The lowest band of a two-dimensional electron in a stepped magnetic field

H = −∂²/∂x² + (−i∂/∂y − A(x))² + V(x) acts in the continuum plane. The field B = A′ is 2 for x < 0, 0 for 0 < x < 0.5 and 1 for x > 0.5, and A(0) = 0. V is −0.5 for 0 < x < 0.5, and otherwise 0. Enclose E, the bottom of the spectrum.

Bounds are rounded outwards (lower ones down, upper ones up), and the least values of G and the parabolas' minima are rounded down. Gaps come from the printed numbers.

Here A = 2x, 0 and x − 0.5 in turn. For ψ = e^(iky)f(x), the potential for f is (A − k)² + V, with lowest level E(k). The commutator of the two velocities gives H ≥ B + V ≥ −0.5. Keeping some kinetic energy, H ≥ −0.36∂²/∂x² + 0.8B + V, a potential with steps 1.6, −0.5 and 0.8 whose spectrum starts above 0.733.

From above, take f = 3 + 2x − x² on −1 < x < 3, and 0 elsewhere.
x | ∫f² | ∫f′² | ∫Af² | ∫A²f²
−1 to 0 | 53/15 | 28/3 | −29/15 | 172/105
0 to 0.5 | 2813/480 | 7/6 | 0 | 0
0.5 to 3 | 2375/96 | 65/6 | 8125/384 | 68125/2688
The best k is ⟨A⟩ ≈ 0.5632, with energy 0.6250 + 0.7905 − 0.3172 − 0.0858 (the last from V), so E ≤ 1.013.

At k = 0.3, for any continuous F, expanding ∫(f′ + Ff)² ≥ 0 bounds E(k) by the least of G = F′ − F² + (A − 0.3)² + V.
x | F | G | least
below −0.5 | −0.72 + 1.8x | 1.3716 + 1.392x + 0.76x² | 0.734
−0.5 to −0.25 | −0.78 + 1.68x | 1.1616 + 1.4208x + 1.1776x² | 0.745
−0.25 to 0 | −0.82 + 1.52x | 0.9376 + 1.2928x + 1.6896x² | 0.720
0 to 0.25 | −0.82 + 1.84x | 0.7576 + 3.0176x − 3.3856x² | 0.757
0.25 to 0.5 | −0.68 + 1.28x | 0.4076 + 1.7408x − 1.6384x² | 0.740
0.5 to 0.75 | −0.42 + 0.76x | 1.2236 − 0.9616x + 0.4224x² | 0.740
0.75 to 1 | −0.48 + 0.84x | 1.2496 − 0.7936x + 0.2944x² | 0.750
1 to 1.25 | −0.52 + 0.88x | 1.2496 − 0.6848x + 0.2256x² | 0.746
1.25 to 1.5 | −0.52 + 0.88x | 1.2496 − 0.6848x + 0.2256x² | 0.730
1.5 to 1.75 | −0.52 + 0.88x | 1.2496 − 0.6848x + 0.2256x² | 0.729
1.75 to 2 | −0.52 + 0.88x | 1.2496 − 0.6848x + 0.2256x² | 0.742
above 2 | −0.56 + 0.9x | 1.2264 − 0.592x + 0.19x² | 0.802
So E(0.3) ≥ 0.720, against an uncertified estimate of 0.820. That is weaker than the commutator bound.

Outside −4 ≤ k ≤ 4, |A − k| ≥ 4 for 0 ≤ x ≤ 0.5. Any zero of A − k then has 2.5 magnetic lengths of uniform field on each side. Cut out with Neumann ends, that oscillator starts above 0.98|B|, and the potential is higher everywhere else, so E(k) ≥ 0.98. In between, E(k) − k² is a minimum of functions linear in k, so it's concave and lies above its chords. Fine step potentials bound E(k) at each node:
k | E(k) ≥ | parabola below E back to the last node (rounded) | its minimum
−4 | 1.999 | – | –
−2 | 1.918 | k² + 5.9595k + 9.8370 | 0.958 at −2.98
−0.7 | 1.202 | k² + 2.1492k + 2.2165 | 1.061 at −1.07
0 | 0.856 | k² + 0.2057k + 0.8560 | 0.845 at −0.10
0.21 | 0.824 | k² − 0.3624k + 0.8560 | 0.823 at 0.18
0.3 | 0.820 | k² − 0.5544k + 0.8963 | 0.819 at 0.277
0.5 | 0.829 | k² − 0.7550k + 0.9565 | 0.813 at 0.38
0.7 | 0.856 | k² − 1.0650k + 1.1115 | 0.827 at 0.53
1 | 0.911 | k² − 1.5167k + 1.4277 | 0.852 at 0.76
1.5 | 0.976 | k² − 2.3700k + 2.2810 | 0.876 at 1.19
2 | 0.996 | k² − 3.4600k + 3.9160 | 0.923 at 1.73
2.5 | 0.999 | k² − 4.4940k + 5.9840 | 0.934 at 2.25
3 | 0.999 | k² − 5.5000k + 8.4990 | 0.936 at 2.75
3.5 | 0.999 | k² − 6.5000k + 11.4990 | 0.936 at 3.25
4 | 0.999 | k² − 7.5000k + 14.9990 | 0.936 at 3.75
The weakest stretch, 0.3 to 0.5, gives E ≥ 0.813.

Finite elements at k = 0.32 give E ≤ 0.820372. Adding nodes where the bound is weakest, with each E(k) bounded to five places:
nodes | weakest k | lower | gap/max abs(B) | seconds
2 | 0.06 | −15 | 7.9 | 0.9
4 | −1.86 | −2.6 | 1.7 | 1
7 | −0.73 | 0.31 | 0.26 | 2
11 | 3.50 | 0.749 | 0.036 | 4
16 | 0.33 | 0.8192 | 5.9e-4 | 5
20 | 0.32 | 0.820277 | 4.8e-5 | 6
With 20 nodes, the parabolas stay above the unrounded upper bound outside [0.3, 0.38], so any minimizing k lies there.

At k = 0.32, ⟨x⟩ ≈ 0.74, ⟨(A − k)²⟩ ≈ 0.384 and E″ ≈ 0.63, and the regions hold 0.1386, 0.2418 and 0.6196 of the state (uncertified). The band dips at least 0.179 below the bulk Landau level 1.